Bounds on the strength of the ¹A₁ → ¹B₂ line of 4-fluoropyridine

4-Fluoropyridine, C₅H₄FN, is the planar ring N–CH–CH–C(F)–CH–CH, numbered 1 to 6 in that order, with F7 on C4. The ring atoms lie on a circle in the yz plane, with z pointing from its centre to N1 and numbers increasing from +z towards +y, and outside bonds are radial. Its bonds, and their symmetric copies, are N1–C2 = 1.33, C2–C3 = 1.40, C3–C4 = 1.39, C4–F7 = 1.33 and C–H = 1.09 Å. Ĥ is the Coulomb Hamiltonian of 8 π electrons (42 more are frozen) in 7 orbitals: π₁² π₂² π₃² π₄² of Hartree–Fock (RHF) in cc-pVDZ, and the 3 virtual π combinations closest to the STO-3G space. Its rounded integrals define a finite-basis problem, not the continuum one. Energies are in mEh, with totals counted from E(RHF) = −345.569 Eh. The Fock levels are π₁ −710 (85% on F7), π₂ −546 (29% on N1), π₃ −381 (29% each on C4 and N1), π₄ −360 (26% each on C3 and C5), π₅ 205 (35% on C4), π₆ 212 (26% each on C2 and C6) and π₇ 437. Percentages are uncertified weights of orbitals on atoms and, below, of vectors in excitations i → a of the RHF determinant (only the largest are listed). The active orbitals are then relaxed to minimize the mean energy of the two states below (CASSCF), and keep their names.

ψ₀ is the lowest of 260 ¹A₁ states and ψ₁ the lowest of 230 ¹B₂ states (in C₂v), ω above it. Bound T = |⟨ψ₁|Σy|ψ₀⟩|, with the sum over electrons, in bohr, and this component's oscillator strength f = ⅔ωT² (ω in Eh), given sharp floors under the next level of each symmetry. The trial pairs φ₀, φ₁ start from the determinant with RHF's occupations and its best combination of single excitations (rank 0/1), and are improved by the Ritz method in their Krylov spaces. Bounds are rounded outwards. Widths are taken from the printed bounds; other table entries, intermediate steps and diagnostics use unrounded values.

As an exception, the bounds on f come from the printed ones on T and ω. The sines s₀ and s₁ and the margin e are rounded up, and the percentage after “at least” down.

ψ₁ is 41% π₄ → π₅ and 37% π₃ → π₆. The second levels, rounded down and proved by untimed Cholesky factorizations, are β = 234 for ¹A₁ (37% π₄ → π₆) and 235 for ¹B₂ (25% π₂ → π₆). Filling the highest eigenvalues of y in these orbitals, 2.34, 2.25, 0 and 0, with 8 electrons gives ‖Σy‖ ≤ 9.2.

A trial state with mean energy E and spread σ is within an angle tan θ ≤ σ/(β − E) of its target; call the resulting sines s₀ and s₁. Let t = |⟨φ₁|Σy|φ₀⟩|, and let Δ_j = √(‖Σy φ_j‖² − t²) be the size of whatever else the operator makes of φ_j. Splitting each ψ along and across its φ, Cauchy–Schwarz puts T within e = s₁Δ₀ + s₀Δ₁ + s₀s₁‖Σy‖ of t cos θ₀ cos θ₁.

At Krylov 8, tan θ₀ ≤ 3.904/(234 + 73.840) and tan θ₁ ≤ 3.437/(235 − 117.258), so s₀ = 0.0127 and s₁ = 0.0292. There t = 0.1275, Δ₀ = 2.14 (44% π₃ → π₆ and 43% π₄ → π₅) and Δ₁ = 1.77 (23% π₄² → π₅² and 18% π₃² → π₆²). So e = 0.0292×2.14 + 0.0127×1.77 + 0.0127×0.0292×9.2 < 0.0885, and T lies between 0.9995×0.1275 − e and 0.1275 + e, in [0.03, 0.22]. Temple's corrections σ²/(β − E) are 0.0495 and 0.100, which put ω in [190.99, 191.15] about E₁ − E₀ = 191.098.
trial pair | dimensions | ms | t | Δ₀ | Δ₁ | s₀ | s₁ | T | ω | f
rank 0/1 | 1/5 | 0.3 | 0.1883 | 2.76 | 2.68 | no bound, as E > β | – | – | – | –
Krylov 2 | 2/2 | 0.5 | 0.1572 | 2.34 | 1.95 | 0.336 | 0.818 | [0, 5.3] | [2, 236] | [0, 4.5]
Krylov 4 | 4/4 | 0.9 | 0.1360 | 2.15 | 1.76 | 0.110 | 0.289 | [0, 1.3] | [180, 195] | [0, 0.22]
Krylov 6 | 6/6 | 1 | 0.1306 | 2.14 | 1.76 | 0.0277 | 0.0861 | [0, 0.39] | [190.2, 191.4] | [0, 0.020]
Krylov 8 | 8/8 | 2 | 0.1275 | 2.14 | 1.77 | 0.0127 | 0.0292 | [0.03, 0.22] | [190.99, 191.15] | [0.0001, 0.0062]
Krylov 12 | 12/12 | 2 | 0.1237 | 2.15 | 1.77 | 0.00121 | 0.00464 | [0.111, 0.136] | [191.097, 191.101] | [0.00156, 0.00236]
Krylov 16 | 16/16 | 3 | 0.1221 | 2.15 | 1.77 | 0.000143 | 0.00130 | [0.1190, 0.1251] | [191.099, 191.100] | [0.00180, 0.00200]
Krylov 24 | 24/24 | 5 | 0.1215 | 2.15 | 1.77 | 1.35×10⁻⁶ | 8.96×10⁻⁵ | [0.12134, 0.12174] | [191.099, 191.100] | [0.001875, 0.001889]

At Krylov 24, 99% of e comes from the upper state's angle alone; the upper state is 118 below its β, and the lower one 308. T's interval, of first order in the errors, is 0.33% of its middle wide, while ω's, of second order, is 0.00052%. This space has no diffuse or outer correlating orbitals, so the real line can lie far from the model's. The starting pair gives f = 0.00594, at least 214% too high.